Density-matrix bounds for mercaptoethylene (H₂CCHSH) as the C1–C2 bond stretches, (8e, 8o)

The model geometry is planar Cs, with these bond lengths in Å: C1–C2 1.34; C2–S 1.75; C1–H1 1.09; C1–H2 1.09; C2–H3 1.09; S–H4 1.35. Angles: S–C2–C1 128°, H3–C2–C1 120°, H1–C1–C2 123°, H2–C1–C2 120°, H4–S–C2 97°. Dihedrals: S–C2–C1–H1 0°, H4–S–C2–C1 0°. From there C1–C2 is set to r = 1.1, 1.34, 1.6, 1.9, 2.3, 2.7 and 3.4 Å, the pieces moving rigidly. At each point H is the Coulomb Hamiltonian of 8 electrons in the 8 natural orbitals of a ¹A′ CASSCF/cc-pVDZ solution, with 12 inner orbitals (10 a′, 2 a″) kept full. This finite model is defined by its integrals in double precision, and its lower bounds say nothing about the continuum.

Orbitals at 1.34 Å (Cs labels; main atomic weights):
1 (a′): σ(C1–C2); C2 2s 24%, C1 2s 21%, C1 2p 20%
2 (a′): σ(C1–H2, C2–H3); H2 1s 24%, H3 1s 22%, C1 2p 19%
3 (a′): σ(C–C, C–H); C2 2p 38%, C1 2p 35%
4 (a″): π(C1–C2); C1 2p 51%, C2 2p 47%
5 (a″): π*(C1–C2); C2 2p 49%, C1 2p 47%
6 (a′): σ*(C–C, C–H); C1 2s 28%, C2 2s 24%, H2 1s 18%
7 (a′): σ*(C1–H2, C2–H3); H3 1s 32%, H2 1s 22%, C2 2p 13%
8 (a′): σ*(C–C, C–H); C1 2p 35%, C2 2p 31%, H2 1s 13%

E(r) is H's lowest singlet eigenvalue, in millihartree (mEh) from −475.569 hartree. The correlation energy will mean its depth below the restricted Hartree–Fock solution of H that is reached from Φ, the closed-shell determinant of these orbitals with most weight in that state. How do the lower bounds hold up along this path, and do MP2 or coupled cluster fall below them?

Energy bounds are rounded outwards (lower ones down, upper ones up), and MP2, CCSD and CCSD(T) energies towards E. The bounds' gaps, and the percentages that follow, come from the printed numbers.

⟨H⟩ is linear in the one- and two-electron density matrices (the moments), so its minimum under conditions that every state obeys is a lower bound, here certified in interval arithmetic. The minimizing moments are called the optimum. With annihilators a, occupations n = a†a and their total N, ⟨B†B⟩ ≥ 0 for any linear combination B of monomials aa (D), a†a† (Q) or a†a (G). For aaa (T1) or a†aa (T2), the three-electron terms cancel in ⟨B†B + BB†⟩ ≥ 0. The moments are spin-invariant, and obey the sum rules ⟨X(N − 8)⟩ = ⟨XS_z⟩ = 0 for X = 1 or a†a.

Full CI gives the trial state Ψ (¹A′), which is numerically exact, so the gaps below are the lower bounds' own slack.
r | natural occupations | weight of Φ | correlation energy | E ≤
1.1 Å | 1.99 1.98 1.98 1.96 0.04 0.02 0.02 0.01 | 0.96 | 77.9 | 18.318
1.34 Å | 1.98 1.98 1.98 1.93 0.07 0.02 0.02 0.02 | 0.94 | 96.1 | −96.032
1.6 Å | 1.98 1.98 1.96 1.86 0.14 0.04 0.02 0.02 | 0.90 | 121 | −56.829
1.9 Å | 1.98 1.98 1.92 1.72 0.27 0.08 0.02 0.02 | 0.81 | 157 | 24.618
2.3 Å | 1.98 1.98 1.79 1.45 0.55 0.21 0.02 0.02 | 0.63 | 204 | 106.536
2.7 Å | 1.98 1.98 1.54 1.19 0.80 0.46 0.02 0.02 | 0.43 | 213 | 145.031
3.4 Å | 1.98 1.98 1.20 1.04 0.96 0.80 0.02 0.02 | 0.25 | 218 | 161.307

Lower bounds, with each gap as a share of the correlation energy:
r | DQ | DQG | DQG+T1 | DQG+T1+T2
1.1 Å | −252 (347%) | 10.05 (11%) | 16.544 (2.3%) | 18.175 (0.18%)
1.34 Å | −666 (593%) | −105.47 (9.8%) | −98.13 (2.2%) | −96.277 (0.25%)
1.6 Å | −1157 (909%) | −68.35 (9.5%) | −59.74 (2.4%) | −57.301 (0.39%)
1.9 Å | −1468 (951%) | 10.16 (9.2%) | 20.63 (2.5%) | 23.718 (0.57%)
2.3 Å | −1725 (898%) | 91.99 (7.1%) | 102.30 (2.1%) | 105.400 (0.56%)
2.7 Å | −1923 (971%) | 132.97 (5.7%) | 142.01 (1.4%) | 144.431 (0.28%)
3.4 Å | −2208 (1087%) | 155.01 (2.9%) | 160.148 (0.53%) | 161.196 (0.051%)
mean seconds | 0.1 | 0.2 | 0.5 | 4.1

Next is the DQG optimum, uncertified. An eigenvalue is the least value of a condition's mean square over B with coefficients of norm 1 (– if above −10⁻⁵).
r | DQG gap | largest difference from Ψ's occupations | T1 eigenvalue | T2 eigenvalue | gap closed by T1
1.1 Å | 8.268 | 0.0060 | −0.0035 | −0.0052 | 79%
1.34 Å | 9.438 | 0.011 | −0.0043 | −0.0067 | 78%
1.6 Å | 11.521 | 0.016 | −0.0067 | −0.011 | 75%
1.9 Å | 14.458 | 0.012 | −0.011 | −0.020 | 72%
2.3 Å | 14.546 | 0.027 | −0.018 | −0.031 | 71%
2.7 Å | 12.061 | 0.049 | −0.040 | −0.066 | 75%
3.4 Å | 6.297 | 0.072 | −0.049 | −0.081 | 82%

At 1.34 Å, Ψ has the leading weights |22220000⟩ 0.937, |22202000⟩ 0.027, |12211100⟩ 0.0050 (digits are occupations of that point's natural orbitals, in order). The DQG optimum violates T1, for example on orbitals 3 [σ(C–C, C–H)], 7 [σ*(C1–H2, C2–H3)] and 8 [σ*(C–C, C–H)]. For B = a₈↑a₇↑a₃↑ (braces are anticommutators), {B†, B} = n₃↑n₇↑n₈↑ + (1−n₃↑)(1−n₇↑)(1−n₈↑) = 1 − n₃↑ − n₇↑ − n₈↑ + n₃↑n₇↑ + n₃↑n₈↑ + n₇↑n₈↑ has the mean 0.002 in Ψ, but −0.002 in that optimum. Alone, this inequality gives E ≥ −105.35, closing 1.3% of the gap.

That optimum also violates T2, for example on orbitals 2 [σ(C1–H2, C2–H3)], 3 [σ(C–C, C–H)] and 8 [σ*(C–C, C–H)]. Take B₁ = a†₃↓a₈↑a₂↑ and B₂ = a†₂↓a₈↑a₃↑.
rounded mean of | Ψ | DQG
{B₁†, B₁} = n₂↑(1−n₃↓)n₈↑ + (1−n₂↑)n₃↓(1−n₈↑) = n₃↓ − n₂↑n₃↓ + n₂↑n₈↑ − n₃↓n₈↑ | 0.0082 | 0.0077
{B₂†, B₂} = (1−n₂↓)n₃↑n₈↑ + n₂↓(1−n₃↑)(1−n₈↑) | 0.0039 | 0.0002
{B₁†, B₂} = −[n₈↑ + (1−n₈↑)]a†₂↑a†₂↓a₃↓a₃↑ = −a†₂↑a†₂↓a₃↓a₃↑ | −0.0031 | −0.0031
In the last column the cross term's size exceeds the Cauchy–Schwarz limit √(0.0077×0.0002) = 0.0012. For B = B₁ + 2B₂, ⟨B†B + BB†⟩ = 0.0077 + 4×0.0002 − 4×0.0031 = −0.0039, against 0.0114 in Ψ. Alone, this 2×2 block gains next to nothing.

At 2.3 Å, where the DQG gap is largest in mEh, Ψ has the leading weights |22220000⟩ 0.632, |22202000⟩ 0.208, |22111100⟩ 0.066. The DQG optimum violates T2, for example on orbitals 3 [σ(C1–C2)], 4 [π(C1–C2)], 5 [π*(C1–C2)] and 6 [σ*(C1–C2)]. Take B₁ = a†₄↓a₅↑a₃↑ and B₂ = a†₃↓a₆↑a₃↑.
rounded mean of | Ψ | DQG
{B₁†, B₁} = n₃↑(1−n₄↓)n₅↑ + (1−n₃↑)n₄↓(1−n₅↑) = n₄↓ − n₃↑n₄↓ + n₃↑n₅↑ − n₄↓n₅↑ | 0.256 | 0.265
{B₂†, B₂} = n₃↑(1−n₃↓)n₆↑ + (1−n₃↑)n₃↓(1−n₆↑) | 0.040 | 0.014
{B₁†, B₂} = −[n₃↑ + (1−n₃↑)]a†₃↓a†₅↑a₆↑a₄↓ = −a†₃↓a†₅↑a₆↑a₄↓ | −0.093 | −0.079
In the last column the cross term's size exceeds the Cauchy–Schwarz limit √(0.265×0.014) = 0.061. For B = B₁ + 3B₂, ⟨B†B + BB†⟩ = 0.265 + 9×0.014 − 6×0.079 = −0.083, against 0.058 in Ψ. Alone, this 2×2 block gives E ≥ 92.42, closing 3.0% of the gap.

That optimum also violates T1, for example on orbitals 3 [σ(C1–C2)], 4 [π(C1–C2)], 5 [π*(C1–C2)] and 6 [σ*(C1–C2)]. Take B₁ = a₅↑a₃↓a₃↑ and B₂ = a₆↑a₄↓a₃↑.
rounded mean of | Ψ | DQG
{B₁†, B₁} = n₃↑n₃↓n₅↑ + (1−n₃↑)(1−n₃↓)(1−n₅↑) = 1 − n₃↑ − n₃↓ − n₅↑ + n₃↑n₃↓ + n₃↑n₅↑ + n₃↓n₅↑ | 0.256 | 0.268
{B₂†, B₂} = n₃↑n₄↓n₆↑ + (1−n₃↑)(1−n₄↓)(1−n₆↑) | 0.040 | 0.017
{B₁†, B₂} = [n₃↑ + (1−n₃↑)]a†₃↓a†₅↑a₆↑a₄↓ = a†₃↓a†₅↑a₆↑a₄↓ | 0.093 | 0.079
In the last column the cross term's size exceeds the Cauchy–Schwarz limit √(0.268×0.017) = 0.067. For B = B₁ − 3B₂, ⟨B†B + BB†⟩ = 0.268 + 9×0.017 − 6×0.079 = −0.053, against 0.058 in Ψ. Alone, this 2×2 block gives E ≥ 92.12, closing 0.9% of the gap.

At 3.4 Å, Ψ has the leading weights |22220000⟩ 0.251, |22111100⟩ 0.228, |22202000⟩ 0.221. The DQG optimum violates T1, for example on orbitals 3 [σ(C1–C2)], 4 [π(C1–C2)], 5 [π*(C1–C2)] and 6 [σ*(C1–C2)]. Take B₁ = a₆↑a₄↓a₄↑ and B₂ = a₅↑a₄↑a₃↓.
rounded mean of | Ψ | DQG
{B₁†, B₁} = n₄↑n₄↓n₆↑ + (1−n₄↑)(1−n₄↓)(1−n₆↑) = 1 − n₄↑ − n₄↓ − n₆↑ + n₄↑n₄↓ + n₄↑n₆↑ + n₄↓n₆↑ | 0.373 | 0.453
{B₂†, B₂} = n₃↓n₄↑n₅↑ + (1−n₃↓)(1−n₄↑)(1−n₅↑) | 0.156 | 0.033
{B₁†, B₂} = −[n₄↑ + (1−n₄↑)]a†₄↓a†₆↑a₅↑a₃↓ = −a†₄↓a†₆↑a₅↑a₃↓ | 0.239 | 0.173
In the last column the cross term's size exceeds the Cauchy–Schwarz limit √(0.453×0.033) = 0.122. For B = B₁ − 2B₂, ⟨B†B + BB†⟩ = 0.453 + 4×0.033 − 4×0.173 = −0.107, against 0.041 in Ψ. Alone, this 2×2 block, the better of two tried, gives E ≥ 155.18, closing 2.7% of the gap.

MP2, CCSD (iterated from the CISD amplitudes) and CCSD(T) are floating-point values for the same H, on the restricted Hartree–Fock solution that Φ relaxes to. A value below a lower bound is marked with the first rung that shows it. A – means that the method was not run, the reference being too poor, or did not converge. Unmarked values lie above E.
r | HOMO–LUMO gap (hartree) | MP2 | CCSD | CCSD(T)
1.1 Å | 0.89 | 37.3 | 18.53 | 18.417
1.34 Å | 0.66 | −73.5 | −95.58 | −95.76
1.6 Å | 0.50 | −29.8 | −55.73 | −56.05
1.9 Å | 0.38 | 58.3 | 27.3 | 26.25
2.3 Å | 0.30 | 226.9 | 120.4 | 62.5 < DQG
2.7 Å | 0.32 | 322.9 | – | –
3.4 Å | 0.34 | 350.0 | – | –
CCSD(T) is below this H's exact energy at 2.3 Å, by at least 105.400 − 62.5 = 42.9 mEh (21% of the correlation energy).

One point's lower bound and another's upper bound enclose E(3.4 Å) − E(1.34 Å), which the trial energies put at 257.339.
conditions | at least | at most | width over that
DQG | 155.01 − (−96.032) = 251.042 | 161.307 − (−105.47) = 266.777 | 6.1%
DQG+T1 | 160.148 − (−96.032) = 256.18 | 161.307 − (−98.13) = 259.437 | 1.3%
DQG+T1+T2 | 161.196 − (−96.032) = 257.228 | 161.307 − (−96.277) = 257.584 | 0.14%
DQG proves that 1.34 Å is the lowest of these points in this orbital space, whereas DQ cannot rule out 1.1 Å, 1.6 Å, 1.9 Å, 2.3 Å, 2.7 Å or 3.4 Å.